Carrying a lower bound's operators from one geometry to the next: 8 electrons in 6 orbitals of cyanic acid with its C–N bond stretched to 2.85 Å

Cyanic acid (CHNO, SMILES OC#N), with its C–N bond stretched from 1.14 to 2.85 Å. It lies in the xy plane. We keep 8 electrons in 6 localized RHF/def2-SVP orbitals, and freeze the other 14. Filled in the mean field: 1 = s(N), 2 = s(C), 3 = pz(N), 4 = π(C–N). Empty: 5 = π*(C–N), 6 = p(N).

Let a_p and b_p remove an up and a down electron from orbital p, and E_pq = a_p†a_q + b_p†b_q. Then H = Σ h_pq E_pq + ½ Σ (pq|rs) (E_pq E_rs − δ_qr E_ps) is defined by these rounded integrals, with h_pq = h_qp and (pq|rs) = (qp|rs) = (rs|pq). Any others are set to zero. That can drop small repulsion integrals, apart from their mean field, which we add to h. With that and the rounding, this H is only a model of the active space. Energies are in millihartree.
h11 = −3952, h22 = −2703, h33 = −3454, h44 = −2982, h55 = −2641, h66 = −3584, h12 = −18, h14 = −14, h15 = 9, h16 = 88, h24 = −8, h25 = −19, h26 = 55, h45 = 561, h46 = 3, h56 = 2
(11|11) = 672, (11|22) = 210, (11|33) = 646, (11|44) = 474, (11|55) = 339, (11|66) = 674, (22|22) = 634, (22|33) = 206, (22|44) = 312, (22|55) = 445, (22|66) = 220, (33|33) = 669, (33|44) = 446, (33|55) = 322, (33|66) = 628, (44|44) = 413, (44|55) = 368, (44|66) = 465, (55|55) = 432, (55|66) = 338, (66|66) = 731
(13|13) = 133, (14|14) = 84, (15|15) = 45, (16|16) = 137, (24|24) = 32, (25|25) = 67, (26|26) = 4, (34|34) = 21, (35|35) = 11, (36|36) = 35, (45|45) = 184, (46|46) = 22, (56|56) = 12
(11|14) = −2, (11|25) = 3, (11|26) = −22, (11|45) = −213, (22|12) = −4, (22|14) = 3, (22|15) = −3, (22|16) = −33, (22|26) = 31, (22|45) = 155, (22|46) = −2, (33|25) = 3, (33|26) = −20, (33|45) = −194, (44|14) = 3, (44|15) = −2, (44|16) = −11, (44|25) = 4, (44|26) = −5, (44|45) = −87, (55|12) = −3, (55|14) = 3, (55|15) = −2, (55|16) = −16, (55|24) = 2, (55|25) = 4, (55|26) = 12, (55|45) = 48, (66|12) = 2, (66|16) = −2, (66|25) = 3, (66|26) = −24, (66|45) = −202
(12|16) = −7, (12|45) = −2, (14|15) = −61, (14|24) = 2, (14|25) = 3, (15|24) = −3, (15|25) = −4, (16|45) = −11, (23|36) = −2, (24|25) = 46, (24|45) = 2, (24|56) = 5, (25|46) = 3, (25|56) = 5, (26|45) = 21, (34|35) = −15, (46|56) = −16

E₀ is the lowest energy of this finite-basis H for 8 electrons with total spin 0. ⟨H⟩ is linear in the moments γ_pq = ⟨E_pq⟩ and Γ(pq|rs) = ⟨E_pq E_rs⟩ − δ_qr γ_ps, the spin-free one- and two-electron reduced density matrices (RDMs). As H is real, we can take the state to be real, with γ_pq = γ_qp and Γ(pq|rs) = Γ(rs|pq) = Γ(qp|sr). Minimizing ⟨H⟩ over all values of the moments that meet a chosen set of necessary conditions is a semidefinite program, and gives a lower bound (the variational 2-RDM method, or bootstrap).

Our operators are the excitations E_pq, the triplet excitations M_pq = √6 b_p†a_q, the singlet pairs S_pq = b_q a_p + b_p a_q, the triplet pairs T_pq = √6 a_q a_p, the hole pairs S† and T†, and c_p = √2 a_p and c†. The square roots only clear fractions. Averaging a state over all directions of its spin leaves γ and Γ unchanged, so we always do so, for trial states too. Then γ and Γ determine the averages of our operators' products. Normal ordering gives
⟨E_pq†E_rs⟩ = δ_pr γ_qs + Γ(qp|rs)
⟨M_pq†M_rs⟩ = 3δ_pr γ_qs − Γ(qp|rs) − 2Γ(qs|rp)
⟨S_pq†S_rs⟩ = Γ(pr|qs) + Γ(ps|qr)
⟨T_pq†T_rs⟩ = Γ(pr|qs) − Γ(ps|qr)
For holes, add 2δ_pq w_rs + 2δ_rs w_pq − δ_ps w_rq − δ_rq w_ps to each Γ(pq|rs), where w = δ − γ.

The N-representability conditions that we impose are:
- Sum rules, two for the number of electrons and one for the total spin: Σ γ_pp = 8, Σ_r Γ(pq|rr) = 7γ_pq and Σ_r Γ(pr|rq) = −2γ_pq.
- Box bounds: 0 ≤ γ_pp ≤ 2, 0 ≤ Γ(pp|qq) ≤ 4, and any other γ is within ±1 and Γ within ±2.
- ⟨A†A⟩ ≥ 0 for each single operator A above.
- The square O†O has ⟨O†O⟩ ≥ 0 for every real combination O of the operators in a chosen basis, so that their moment matrix ⟨A†B⟩ is positive semidefinite. It has a block for each type of operator, and the constant 1 counts as type E. Complete blocks give the P (S, T), Q (S†, T†) and G (E, M) conditions.

This H is small enough to diagonalize, so we do that first. To make a trial state, we take the main kets of the exact lowest state, and optimize and round their amplitudes. This trial state, which we don't normalize, gives an upper bound. In its kets, pq creates the singlet pair a_p†b_q† + a_q†b_p†, and pp creates a_p†b_p†.
ψ = 100|11 22 33 44⟩ − 71|11 22 33 55⟩ + 60|11 22 33 56⟩ + 52|11 22 33 46⟩ − 49|11 22 44 66⟩ + 35|11 22 55 66⟩ − 29|11 22 44 56⟩ + 26|11 22 33 45⟩ − 18|11 22 46 55⟩ − 13|11 22 45 66⟩ − 7|22 33 44 66⟩ − 5|11 26 33 44⟩ − 5|11 26 33 45⟩ + 5|22 33 55 66⟩ − 4|22 33 44 56⟩ − 3|11 25 33 46⟩ − 3|22 33 46 55⟩ − 2|22 33 45 66⟩
Its energy is U ≈ −15318.888, and its correlation energy, counted from its first ket, is 161. The orbitals hold 1.99, 2.00, 1.65, 1.02, 0.69 and 0.65 electrons. By the gap we mean U minus the lower bound, and by a gain or loss a rise or fall of the lower bound. We also solve with complete blocks beforehand, and use that bound and E₀ to judge our progress and decide when to stop.

We start from 36 operators, and add 25 by a quick search that, after each solve, takes the candidate with the highest estimated gain per operator. That gives this basis:
Complete blocks: S, T
Block E: E24, E25
Block S†: all but S13†, S23†, S34†, S35†, S36†, S46† and S56†
Block T†: all but T13†, T16†, T23†, T34†, T35† and T36†
The bound is then −15690.

At each step we look for single operators or small groups that would rule out the current minimizer, and shortlist them, mainly by cheap estimates that use ψ. We try each candidate by solving again, and keep the one that raises the bound most per operator. Those that we show or work through are picked afterwards: the winner, and a sample that favours large gains and violations. Choices are made before rounding, and ties or very near ties are broken arbitrarily. Gains, losses and computed bounds follow from the rounded gaps, so a very small gain or loss shows as zero. Moments, matrix entries, weights and other diagnostics are each rounded from unrounded values, so they can disagree in the last digits, or show as zero when small. Numbers are computed in floating point unless they are called proved. Proved bounds are rounded outwards, and the windows between them come from the printed numbers, as do percentages. By the minimizer we mean the optimal moments, taken near their analytic centre if they aren't unique.

The dual solution is a certificate: it writes ⟨H⟩ as the bound plus nonnegative terms, such as weighted squares. A term's slack is its value in ψ, so the slacks add up to the gap and show where the bound, or ψ, falls short. In a tight certificate, an operator's square can therefore have a large weight only if the operator nearly annihilates ψ. A certificate's split into squares isn't unique, so squares that we quote in different places can come from different splits.

Step 1. The gap is 371. We try 12 candidates, and show 4.
Terms with most slack, taking at most one from each block: the square of S25 + 0.62 S24 + 0.19 S56 − 0.15 S15 + … with weight 96 has 134; the square of T25 + 0.68 T24 − 0.23 T56 − 0.14 T46 + … with weight 21 has 88.
Gains from some candidates: E16, E22 and E33 → 24; M12 and M62 → 9; S46† → 10; S46† and S56† → 23.
A larger group can help where its members can't. So when progress is slow, we may also add many of a block's operators at once, and repeatedly drop those that the certificate needs least. Of the groups along the way that are small enough for one step (never over 14) and keep over 15% of the gain that the pruning starts with, we take the one that gains most per operator. Blocks that are hardly violated or lack fewer than four operators are left out. A dash means that the operators added gain too little to be worth pruning, or that pruning left no such group.
block | lowest eigenvalue if complete | missing operators | gain from all | group left by pruning | its gain | per operator
E | −3.3 | 35 | 363 | 1, E11, E26, E33, E44, E45, E54, E66 | 299 | 37
M | −4.4 | 36 | 49 | M12, M34, M35, M42, M45, M52, M55, M62, M64, M65 | 22 | 2.2
S† | −1.4 | 7 | 43 | S46†, S56† | 23 | 12
T† | −2.8 | 6 | 22 | – | – | –
c† | −0.16 | 6 | 1 | – | – | –
We keep the constant, E11, E26, E33, E44, E45, E54 and E66.

In tables, O combines the new operators, and perhaps some already in the basis, so that its square has a negative average at the minimizer.

Step 2, showing only what we keep:
step | gap | add | O | ⟨O†O⟩ | in ψ | gain
2 | 71.8 | E16 | E16 − E26 | −1.8 | 0.01 | 28.1

Step 3. The gap is 43.7. We try 26 candidates, and show 11.
Slack in each block or other part of the certificate, leaving out any that rounds to zero: single operators 0.9, E 4.5, S 24.9, S† 2.5, T 9.5, T† 1.4.
(a) The minimizer has γ12 = 0.73 (0.00 in ψ; coefficient −36 in ⟨H⟩, counting every term with this moment). For A = T16† and B = T26†,
⟨A†A⟩ = 6 − 3γ11 − 3γ66 + Γ(11|66) − Γ(16|61) = 0
⟨A†B⟩ = −3γ12 + Γ(12|66) − Γ(16|62) = −1.51, ⟨B†B⟩ = 6 − 3γ22 − 3γ66 + Γ(22|66) − Γ(26|62) = 0.01
So O = A + B has ⟨O†O⟩ = −3.0, against 0.01 in ψ.
Adding T16† gains 28.9.
(b) The minimizer has Γ(12|44) = 1.48 (0.00 in ψ; coefficient 0 in ⟨H⟩), γ44 = 1.09, Γ(11|44) = 2.17, Γ(14|41) = −1.08, Γ(14|42) = −0.75, Γ(22|44) = 2.10 and Γ(24|42) = −1.05. For O = M14 + M24,
⟨O†O⟩ = [3γ44 − 2Γ(11|44) − Γ(14|41)] + [3γ44 − 2Γ(22|44) − Γ(24|42)] − 2[2Γ(12|44) + Γ(14|42)] = 0.01 + 0.12 − 4.42 = −4.29, against 0.02 in ψ.
Adding M14 and M24 gains 29.3.
(c) The minimizer has γ11 = 1.99, Γ(12|21) = −1.94 and Γ(44|44) = 0.95. For O = E21 − 0.5 E44,
⟨O†O⟩ = [γ11 + Γ(12|21)] + 0.25[γ44 + Γ(44|44)] − Γ(12|44) = 0.05 + 0.51 − 1.48 = −0.92, against 0.46 in ψ.
Adding E21 gains 30.4.
Gains from other candidates: E15 → 29.1; E21 and E55 → 31.1; E64 → 0.5; E65 → 0.9; M12 and M33 → 28.5; M15 and M25 → 29.4; S13† and S23† → 30.3; c1† and c2† → 29.2.
We keep E21, which moves an electron from s(N) to s(C). Since E21 puts an electron into the nearly full s(C), it nearly annihilates ψ, and its square averages to only 0.0035 there.

Step 4. The gap is 13.31. We try 24 candidates, and show 9.
(a) The minimizer has Γ(25|56) = −0.54 (0.00 in ψ; coefficient 10 in ⟨H⟩) and Γ(22|45) = 0.17 (0.40 in ψ; coefficient 310 in ⟨H⟩). For A = S25†, B = S24† and C = S56†,
⟨A†A⟩ = 2 − γ22 − γ55 + Γ(22|55) + Γ(25|52) = 0.01
⟨A†B⟩ = −γ45 + Γ(22|45) + Γ(24|52) = −0.01, ⟨B†B⟩ = 2 − γ22 − γ44 + Γ(22|44) + Γ(24|42) = 0.02
⟨A†C⟩ = −γ26 + Γ(25|56) + Γ(26|55) = −0.63, ⟨B†C⟩ = Γ(25|46) + Γ(26|45) = −0.47, ⟨C†C⟩ = 2 − γ55 − γ66 + Γ(55|66) + Γ(56|65) = 1.48
So O = A + 0.7B + 0.5C has ⟨O†O⟩ = −0.58, against 0.31 in ψ.
Adding S56† gains 4.46.
(b) The minimizer has Γ(25|56) = −0.54 (0.00 in ψ; coefficient 10 in ⟨H⟩), γ55 = 0.63, Γ(25|52) = −0.60 and Γ(56|65) = 0.25. For O = E25 + 0.5 E65,
⟨O†O⟩ = [γ55 + Γ(25|52)] + 0.25[γ55 + Γ(56|65)] + Γ(25|56) = 0.03 + 0.22 − 0.54 = −0.29, against 0.21 in ψ.
Adding E65 gains 1.36.
(c) The minimizer has γ26 = 0.12 (−0.04 in ψ; coefficient 110 in ⟨H⟩) and Γ(23|36) = 0.19 (0.04 in ψ; coefficient −4 in ⟨H⟩). For A = T36†, B = T23† and C = T35†,
⟨A†A⟩ = 6 − 3γ33 − 3γ66 + Γ(33|66) − Γ(36|63) = 0.08
⟨A†B⟩ = 3γ26 + Γ(23|36) − Γ(26|33) = 0.32, ⟨B†B⟩ = 6 − 3γ22 − 3γ33 + Γ(22|33) − Γ(23|32) = 0.05
⟨A†C⟩ = −3γ56 + Γ(33|56) − Γ(35|63) = 0.32, ⟨B†C⟩ = 3γ25 + Γ(23|35) − Γ(25|33) = 0.07, ⟨C†C⟩ = 6 − 3γ33 − 3γ55 + Γ(33|55) − Γ(35|53) = 0.87
So O = A − 0.9B − 0.2C has ⟨O†O⟩ = −0.52, against 0.30 in ψ.
Adding T23†, T35† and T36† gains 0.25, though none of them helps alone.
Gains from other candidates: E14 → 0.03; E64 → 0.36; M26, M44 and M55 → 2.15; M26 and M55 → 2.00; S46† → 0.50; T16† → 0.05.
We keep S56†, which puts a singlet pair into π*(C–N) and p(N). The new certificate has S56† in the square of S25† + 0.7 S24† − 0.25 S14† + 0.06 S56† + …, with weight 59, and its cross terms with S56† supply 6.8 of the coefficient 10 of Γ(25|56) in ⟨H⟩.

With 11 operators added, the gap is 8.85. We stop here, and accept this gap against the 4.95 that complete blocks would leave. We try removing each operator in turn, and drop 20 that add little. We keep these, with a gap of 9.36:
Block E: 1, E11, E16, E21, E24, E25, E26, E33, E44, E45, E54, E66
Block S: all but S11, S12, S13, S14, S16, S22, S23 and S34
Block S†: all but S13†, S23†, S34†, S35†, S36† and S46†
Block T: T45, T46, T56
Block T†: all but T13†, T16†, T23†, T34†, T35† and T36†

The sum-of-squares certificate for the conditions that we chose, rounded to rational numbers and verified in exact arithmetic, proves E₀ ≥ −15328.25. These are some of its main squares:
weight | operator | slack
190 | S11† + 0.18 S66† + 0.18 S33† − 0.16 S45† + … | 0.6
155 | E66 + 0.96 E33 + 0.86 E11 − 4.26 + … | 2.8
37 | S45 + 0.78 S55 + 0.27 S44 − 0.05 S66 + … | 0.2
3.6 | S55 + 0.68 S44 + 0.61 S66 + 0.24 S33 + … | 0.4
Since S11† puts an electron into the nearly full s(N), it nearly annihilates ψ, and its square averages to only 0.015 there.
To see why S45 and S55 go together, note that S45|11 22 33 45⟩ = S55|11 22 33 55⟩. These kets have amplitudes 26 and −71 in ψ, so they cancel in S45 + 0.37 S55. Its square averages to 0.036 in ψ, against 0.17 for S45 alone.
Note that S55|11 22 33 55⟩ = S44|11 22 33 44⟩. These kets have amplitudes −71 and 100 in ψ, so they cancel in S55 + 0.71 S44. Its square averages to 0.17 in ψ, against 0.78 for S55 alone.

With the trial state, we have proved −15328.25 ≤ E₀ ≤ −15318.88, a window of 9.37, or 5.8% of ψ's correlation energy. Our earlier diagonalization gave E₀ ≈ −15319.55, so the lower bound is off by 8.70 and the upper by 0.67.

The next geometry: 8 electrons in 6 orbitals of cyanic acid with its C–N bond stretched to 2.30 Å. We number each geometry's orbitals to match the last as well as we can, by their names, integrals and mean-field density, and carry each operator over by those numbers. H now has these integrals:
h11 = −4091, h22 = −3006, h33 = −3578, h44 = −3115, h55 = −2863, h66 = −3720, h12 = −74, h14 = −12, h15 = 5, h16 = 139, h24 = −9, h25 = −24, h26 = 158, h45 = 536, h56 = 4
(11|11) = 677, (11|22) = 268, (11|33) = 644, (11|44) = 474, (11|55) = 384, (11|66) = 674, (22|22) = 626, (22|33) = 266, (22|44) = 358, (22|55) = 451, (22|66) = 298, (33|33) = 660, (33|44) = 444, (33|55) = 364, (33|66) = 623, (44|44) = 419, (44|55) = 399, (44|66) = 468, (55|55) = 449, (55|66) = 390, (66|66) = 728
(12|12) = 4, (13|13) = 132, (14|14) = 79, (15|15) = 50, (16|16) = 135, (23|23) = 3, (24|24) = 38, (25|25) = 62, (26|26) = 23, (34|34) = 20, (35|35) = 13, (36|36) = 35, (45|45) = 176, (46|46) = 22, (56|56) = 16
(11|12) = 4, (11|16) = 3, (11|25) = 4, (11|26) = −59, (11|45) = −202, (22|16) = −50, (22|26) = 62, (22|45) = 131, (33|12) = 4, (33|16) = −7, (33|25) = 4, (33|26) = −52, (33|45) = −178, (44|14) = 3, (44|15) = −3, (44|16) = −20, (44|25) = 4, (44|26) = −12, (44|45) = −70, (55|12) = −3, (55|16) = −23, (55|24) = 3, (55|25) = 4, (55|26) = 20, (55|45) = 30, (66|12) = 6, (66|16) = −11, (66|25) = 4, (66|26) = −61, (66|45) = −182
(12|16) = −20, (12|26) = −3, (12|45) = −4, (13|36) = −4, (14|15) = −63, (14|24) = 5, (14|25) = 4, (14|46) = −4, (15|24) = −6, (15|25) = −7, (16|45) = −14, (23|36) = −5, (24|25) = 47, (24|56) = 12, (25|46) = 8, (25|56) = 11, (26|45) = 52, (34|35) = −15, (46|56) = −15

As before, we first diagonalize H, solve with complete blocks, and make a trial state:
ψ = 100|11 22 33 44⟩ − 55|11 22 33 55⟩ − 20|11 22 44 66⟩ + 17|11 22 33 45⟩ + 12|11 22 55 66⟩ − 9|22 33 44 66⟩ − 8|11 26 33 45⟩ − 7|11 26 33 44⟩ + 5|22 33 55 66⟩ − 4|11 25 33 46⟩ − 3|11 22 45 66⟩ − 3|11 33 44 55⟩ − 2|22 33 44 55⟩ − |11 33 44 66⟩ + |16 22 33 45⟩ − |22 33 45 66⟩
Its energy is U ≈ −16065.948, and its correlation energy, counted from its first ket, is 132. The orbitals hold 1.98, 1.98, 1.92, 1.51, 0.49 and 0.11 electrons, each rounded separately.

With the same 52 operators, the bound is −16091.76 and the gap is 25.81. This is what removing some of them would lose, for the last H and for this one:
operator | loss before | loss now
E21 | 39.9 | 108.7
E33 | 354 | 358
S15 | 7.97 | 14.3
S33 | 1.43 | 2.23
S46 | 0.90 | 2.98
S11† | 1047 | 1039
S12† | 50.4 | 139.6
S24† | 78.4 | 92.7
S56† | 5.18 | 11.4
T46† | 13.69 | 10.1

Step 1. The gap is 25.81. We try 31 candidates, and show 10.
Slack by part: single operators 0.7, E 5.6, S 7.4, S† 8.0, T 0.1, T† 4.0.
Terms with most slack: the square of S11† + 0.66 S22† − 0.26 S12† + 0.22 S66† + … with weight 86 has 4.5; the square of E66 + 0.99 E33 + 0.95 E11 − 4.43 + … with weight 125 has 4.2.
(a) The minimizer has γ14 = 0.48 (0.00 in ψ; coefficient −24 in ⟨H⟩) and Γ(11|14) = 0.48 (0.00 in ψ; coefficient 0 in ⟨H⟩). For A = E14, B = E11 and C = E33,
⟨A†A⟩ = γ44 + Γ(14|41) = 0
⟨A†B⟩ = γ14 + Γ(11|14) = 0.96, ⟨B†B⟩ = γ11 + Γ(11|11) = 3.92
⟨A†C⟩ = Γ(14|33) = 0.25, ⟨B†C⟩ = Γ(11|33) = 3.71, ⟨C†C⟩ = γ33 + Γ(33|33) = 3.79
So O = A − 0.6B + 0.5C has ⟨O†O⟩ = −0.77, against 0.11 in ψ.
Adding E14 gains 5.51.
(b) The minimizer has Γ(14|55) = 0.96 (0.00 in ψ; coefficient 0 in ⟨H⟩), Γ(15|54) = −0.52 (0.00 in ψ; coefficient 0 in ⟨H⟩), Γ(11|55) = 0.98, Γ(15|51) = −0.49, Γ(44|55) = 0.38 and Γ(45|54) = 0.06. For O = T45 − 0.7 T15,
⟨O†O⟩ = [Γ(44|55) − Γ(45|54)] + 0.49[Γ(11|55) − Γ(15|51)] − 1.4[Γ(14|55) − Γ(15|54)] = 0.32 + 0.72 − 2.07 = −1.03, against 0.73 in ψ.
Adding T15 gains 3.36.
(c) The minimizer has Γ(24|52) = −0.02 (−0.12 in ψ; coefficient 94 in ⟨H⟩). For A = E25, B = E24 and C = E51,
⟨A†A⟩ = γ55 + Γ(25|52) = 0.022
⟨A†B⟩ = γ45 + Γ(24|52) = 0.038, ⟨B†B⟩ = γ44 + Γ(24|42) = 0.068
⟨A†C⟩ = Γ(15|25) = 0.122, ⟨B†C⟩ = Γ(15|24) = −0.02, ⟨C†C⟩ = γ11 + Γ(15|51) = 1.47
So O = A − 0.5B − 0.1C has ⟨O†O⟩ = −0.011, against 0.023 in ψ.
Adding E51 gains 2.51.
Gains from other candidates: E12 → 0.78; E15 → 5.50; E65 → 0.47; M14 and M44 → 4.62; M31 and M34 → 0.00; S46† → 0.95; c1† and c4† → 3.46.
We keep E14, which moves an electron from π(C–N) to s(N).

Step 2. The gap is 20.30. We try 30 candidates, and show 10.
add | O | ⟨O†O⟩ | in ψ | gain
E12 | E12 − 0.8 E66 + 0.6 E21 | −0.060 | 0.15 | 0.85
E15 | E15 + E16 − 0.2 E54 | −0.077 | 0.070 | 0.15
E62 | E26 + 0.5 E11 − 0.5 E33 + 0.38 E54 + 0.34 E45 + 0.12 E62 | −0.0030 | 0.10 | 1.99
E64 | E25 + 0.9 E14 − 0.2 E64 | −0.082 | 0.068 | 0.84
M11, M21 | M11 + 0.5 M21 | −0.070 | 0.012 | 1.76
M26, M33 | M26 + M33 | −1.2 | 0.01 | 0.78
S11 | S66 + 0.4 S55 + 0.3 S44 + 0.15 S33 + 0.13 S11 | −0.048 | 0.048 | 0.36
S13†, S36† | S13† + S36† | −0.54 | 0 | 0.66
S23†, S36† | S23† − S36† | −0.65 | 0 | 0.83
S46† | S14† − S24† − 0.9 S46† | −0.55 | 0.45 | 0.86
We keep E62, which moves an electron from s(C) to p(N).

With 2 operators added, the gap is 18.31. We stop here, and accept this gap against the 9.74 that complete blocks would leave. We try removing each operator in turn, and drop S24, S25, S35, S36 and T56, which add little. The gap is then 18.73.

The sum-of-squares certificate for the conditions that we chose, rounded to rational numbers and verified in exact arithmetic, proves E₀ ≥ −16084.68. These are some of its main squares:
weight | operator | slack
188 | S11† + 0.18 S66† + 0.18 S33† − 0.17 S45† + … | 2.1
126 | E66 + 0.96 E33 − 0.94 E45 − 4.35 + … | 4.8
68 | T25† + 0.38 T24† + 0.23 T15† + 0.23 T14† + … | 0.6
18 | S45 + 0.93 S55 + 0.26 S44 + 0.15 S26 + … | 1.2
Note that S11†|22 33 44 66⟩ = S66†|11 22 33 44⟩. These kets have amplitudes −9 and 100 in ψ, so they cancel in S11† + 0.09 S66†. Its square averages to 0.0013 in ψ, against 0.031 for S11† alone.

With the trial state, we have proved −16084.68 ≤ E₀ ≤ −16065.94, a window of 18.74, or 14% of ψ's correlation energy. Our earlier diagonalization gave E₀ ≈ −16067.73, so the lower bound is off by 16.95 and the upper by 1.79.

The next geometry: 8 electrons in 6 orbitals of cyanic acid. The orbitals are now 1 = σ(C–N), 2 = sp(N), 3 = πz(C–N), 4 = π(C–N), 5 = π*(C–N), 6 = σ*(C–N). H now has these integrals:
h11 = −5316, h22 = −4226, h33 = −4108, h44 = −4067, h55 = −3631, h66 = −3491, h12 = −49, h16 = 411, h24 = −1, h26 = 114, h45 = 438, h56 = 4
(11|11) = 853, (11|22) = 506, (11|33) = 613, (11|44) = 609, (11|55) = 582, (11|66) = 772, (22|22) = 755, (22|33) = 496, (22|44) = 481, (22|55) = 497, (22|66) = 537, (33|33) = 547, (33|44) = 498, (33|55) = 495, (33|66) = 591, (44|44) = 539, (44|55) = 531, (44|66) = 587, (55|55) = 557, (55|66) = 590, (66|66) = 761
(12|12) = 19, (13|13) = 91, (14|14) = 90, (15|15) = 31, (16|16) = 151, (23|23) = 42, (24|24) = 39, (25|25) = 57, (26|26) = 32, (34|34) = 22, (35|35) = 15, (36|36) = 37, (45|45) = 151, (46|46) = 37, (56|56) = 49
(11|12) = −46, (11|16) = −50, (11|26) = −51, (11|45) = −28, (22|12) = 29, (22|16) = −109, (22|26) = 50, (22|45) = −163, (33|12) = −7, (33|16) = −39, (33|26) = −29, (33|45) = −37, (44|12) = −10, (44|16) = −30, (44|26) = −31, (44|45) = −30, (55|12) = −10, (55|16) = −21, (55|26) = −28, (55|45) = −16, (66|12) = −34, (66|16) = −56, (66|26) = −37, (66|45) = −33
(12|16) = −26, (12|26) = 6, (12|45) = −35, (13|23) = 23, (13|36) = −3, (14|15) = −3, (14|24) = 21, (14|25) = −42, (14|56) = 60, (15|24) = −21, (15|25) = 13, (15|46) = 32, (16|26) = −25, (16|45) = 115, (23|36) = −17, (24|25) = −43, (24|46) = −16, (24|56) = 12, (25|46) = 7, (25|56) = −27, (26|45) = −26, (34|35) = −3

As before, we first diagonalize H, solve with complete blocks, and make a trial state:
ψ = 500|11 22 33 44⟩ − 71|11 22 33 55⟩ − 19|11 33 44 55⟩ − 19|22 33 44 66⟩ − 12|16 22 33 45⟩ + 9|14 22 33 56⟩ − 7|11 22 33 66⟩ + 7|11 26 33 45⟩ − 6|11 22 44 66⟩ − 5|11 22 44 55⟩ − 5|11 33 44 66⟩ − 5|12 33 44 66⟩ − 5|22 33 44 55⟩ + 5|22 33 55 66⟩ + 2|16 33 44 55⟩ + |12 33 55 66⟩
Its energy is U ≈ −20582.273, and its correlation energy, counted from its first ket, is 48. The orbitals hold 1.99, 2.00, 2.00, 1.95, 0.05 and 0.01 electrons.

With the same 49 operators, the bound is −20717.7 and the gap is 135.4. This is what removing some of them would lose, for the last H and for this one:
operator | loss before | loss now
E24 | 0.36 | 0.0
E25 | 0.66 | 0.0
E33 | 519 | 14.8
E66 | 331 | 2.7
S15 | 0.47 | 0.1
S45 | 9.88 | 0.1
S22† | 558 | 674
S25† | 148.5 | 30.0
T26† | 27.4 | 20.3
T56† | 14.7 | 0.7

Step 1. The gap is 135.4. We try 31 candidates, and show 8.
Slack by part: box bounds 112, single operators 2, E 8, S 1, S† 10, T† 2.
(a) The minimizer has Γ(15|64) = 2.00 (0.00 in ψ; coefficient 64 in ⟨H⟩), Γ(14|65) = −2 (0.00 in ψ; coefficient 120 in ⟨H⟩), Γ(11|66) = 0.01, Γ(16|61) = 0.00, Γ(44|55) = 0.04 and Γ(45|54) = −0.02. For O = T16 + T45,
⟨O†O⟩ = [Γ(11|66) − Γ(16|61)] + [Γ(44|55) − Γ(45|54)] + 2[Γ(14|65) − Γ(15|64)] = 0.01 + 0.06 − 8.00 = −7.93, against 0.01 in ψ.
Adding T16 would constrain Γ(14|65), whose box-bound term has slack 112. It gains 111.4.
(b) The minimizer has Γ(15|64) = 2.00 (0.00 in ψ; coefficient 64 in ⟨H⟩) and Γ(14|65) = −2 (0.00 in ψ; coefficient 120 in ⟨H⟩). For A = T16† and B = T45†,
⟨A†A⟩ = 6 − 3γ11 − 3γ66 + Γ(11|66) − Γ(16|61) = 0
⟨A†B⟩ = Γ(14|65) − Γ(15|64) = −4.00, ⟨B†B⟩ = 6 − 3γ44 − 3γ55 + Γ(44|55) − Γ(45|54) = 0.00
So O = A + B has ⟨O†O⟩ = −8.0, against less than 0.01 in ψ.
Adding T16† would constrain Γ(14|65), whose box-bound term has slack 112. It gains 112.6.
(c) The minimizer has γ44 = 1.96, γ66 = 0.02, Γ(14|41) = −1.94 and Γ(56|65) = 0.00. For O = E14 + E56,
⟨O†O⟩ = [γ44 + Γ(14|41)] + [γ66 + Γ(56|65)] + 2Γ(14|65) = 0.02 + 0.02 − 4.00 = −3.96, against 0.02 in ψ.
Adding E56 would constrain Γ(14|65), whose box-bound term has slack 112. It gains 111.6.
Gains from other candidates: E15 and E46 → 112.4; M14 and M56 → 109.4; M15 and M46 → 109.8; M26 and M55 → 0.5; M41 and M65 → 101.1.
We keep T16†, which puts a triplet pair into σ(C–N) and σ*(C–N).

Step 2. The gap is 22.75. We try 32 candidates, and show 11.
(a) The minimizer has Γ(25|56) = 0.07 (0.00 in ψ; coefficient −54 in ⟨H⟩). For A = M26 and B = M55,
⟨A†A⟩ = 3γ66 − 2Γ(22|66) − Γ(26|62) = 0.00
⟨A†B⟩ = −2Γ(25|56) − Γ(26|55) = −0.14, ⟨B†B⟩ = 3γ55 − 3Γ(55|55) = 0
So O = A + B has ⟨O†O⟩ = −0.28, against 0.019 in ψ.
Adding M26 and M55 gains 0.50. The new minimizer satisfies this square mainly by moving Γ(25|56) from 0.072 to 0.003.
(b) The minimizer has γ11 = 1.980 (1.991 in ψ) and Γ(44|44) = 1.957 (1.948 in ψ). For A = M11 and B = M44,
⟨A†A⟩ = 3γ11 − 3Γ(11|11) = 0
⟨A†B⟩ = −Γ(11|44) − 2Γ(14|41) = −0.014, ⟨B†B⟩ = 3γ44 − 3Γ(44|44) = 0
So O = A + B has ⟨O†O⟩ = −0.028, against 0.016 in ψ.
Adding M11 and M44 gains 1.56.
(c) The minimizer has Γ(16|45) = −0.20 (−0.13 in ψ; coefficient 230 in ⟨H⟩) and Γ(16|16) = −0.20 (−0.08 in ψ; coefficient 151 in ⟨H⟩). For A = E16, B = E45, C = E54 and D = E61,
⟨A†A⟩ = γ66 + Γ(16|61) = 0.021
⟨A†B⟩ = Γ(16|54) = 0.029, ⟨B†B⟩ = γ55 + Γ(45|54) = 0.044
⟨A†C⟩ = Γ(16|45) = −0.20, ⟨B†C⟩ = Γ(45|45) = −0.27, ⟨C†C⟩ = γ44 + Γ(45|54) = 1.94
⟨A†D⟩ = Γ(16|16) = −0.20, ⟨B†D⟩ = Γ(16|45) = −0.20, ⟨C†D⟩ = Γ(16|54) = 0.03, ⟨D†D⟩ = γ11 + Γ(16|61) = 1.98
So O = A + 0.9B + 0.2C + 0.2D has ⟨O†O⟩ = −0.061, against 0.025 in ψ.
Adding E61 gains 12.82.
Gains from other candidates: E15 → 0.43; E46 → 0.12; E56 → 0.00; M26 and M33 → 0.51; M36 and M63 → 0.31; S25 → 0.21; S46† → 0.92; T23† and T36† → 0.61.
We keep E61, which moves an electron from σ(C–N) to σ*(C–N).

Steps 3 to 9, showing only what we keep:
step | gap | add | O | ⟨O†O⟩ | in ψ | gain
3 | 9.93 | S46† | S25† + 0.5 S46† | −0.016 | 0.0064 | 0.73
4 | 9.20 | S13†, S23† | S13† + S23† | −0.024 | 0 | 1.13
5 | 8.07 | S36† | S23† + S36† | −0.10 | <0.001 | 0.40
6 | 7.67 | S11 | S66 + 0.05 S11 + 0.05 S44 + 0.04 S33 | −0.0086 | 0.010 | 0.37
7 | 7.30 | S14 | S56 + 0.1 S14 | −0.0072 | 0.0036 | 0.52
8 | 6.78 | S22 | S55 − 0.9 S26 + 0.4 S45 + 0.14 S44 + 0.05 S22 | −0.0074 | 0.011 | 0.33
9 | 6.45 | E46 | E46 + 0.8 E16 − 0.4 E45 | −0.0071 | 0.0013 | 0.22

With 10 operators added, the gap is 6.23. We stop here to keep the program small. We try removing each operator in turn, and drop E14, E24, S15, T45, T46, T14† and T56†, which add little. The gap is then 6.39.

The sum-of-squares certificate for the conditions that we chose, rounded to rational numbers and verified in exact arithmetic, proves E₀ ≥ −20588.66. These are some of its main squares:
weight | operator | slack
580 | E16 + 0.24 E45 − 0.13 E26 + 0.14 + … | 0.4
288 | S14† + 0.31 S24† + 0.08 S56† − 0.07 S25† + … | 0.3
206 | S11† + 0.1 S33† + 0.1 S44† + 0.06 S66† + … | 0.3
202 | E45 + 0.15 E54 + 0.09 E11 − 0.07 + … | 0.3
Note that S14†|14 22 33 56⟩ = −2 S56†|11 22 33 44⟩ and S14†|16 22 33 45⟩ = S56†|11 22 33 44⟩. In ψ, |14 22 33 56⟩, |16 22 33 45⟩ and |11 22 33 44⟩ have amplitudes 9, −12 and 500, so they cancel in S14† + 0.06 S56†. Its square averages to 0.000082 in ψ, against 0.0072 for S14† alone.

With the trial state, we have proved −20588.66 ≤ E₀ ≤ −20582.27, a window of 6.39, or 13% of ψ's correlation energy. Our earlier diagonalization gave E₀ ≈ −20582.44, so the lower bound is off by 6.22 and the upper by 0.17.

Here is a summary, with the gap that each H has if we give it the final basis, or complete blocks:
C–N in Å | gap at first | added | dropped | kept | gap then | with the final basis | with complete blocks
2.85 | 371 | 11 | 20 | 52 | 9.36 | 20.19 | 4.95
2.3 | 25.81 | 2 | 5 | 49 | 18.73 | 34.4 | 9.74
1.14 | 135.4 | 10 | 7 | 52 | 6.39 | 6.39 | 1.469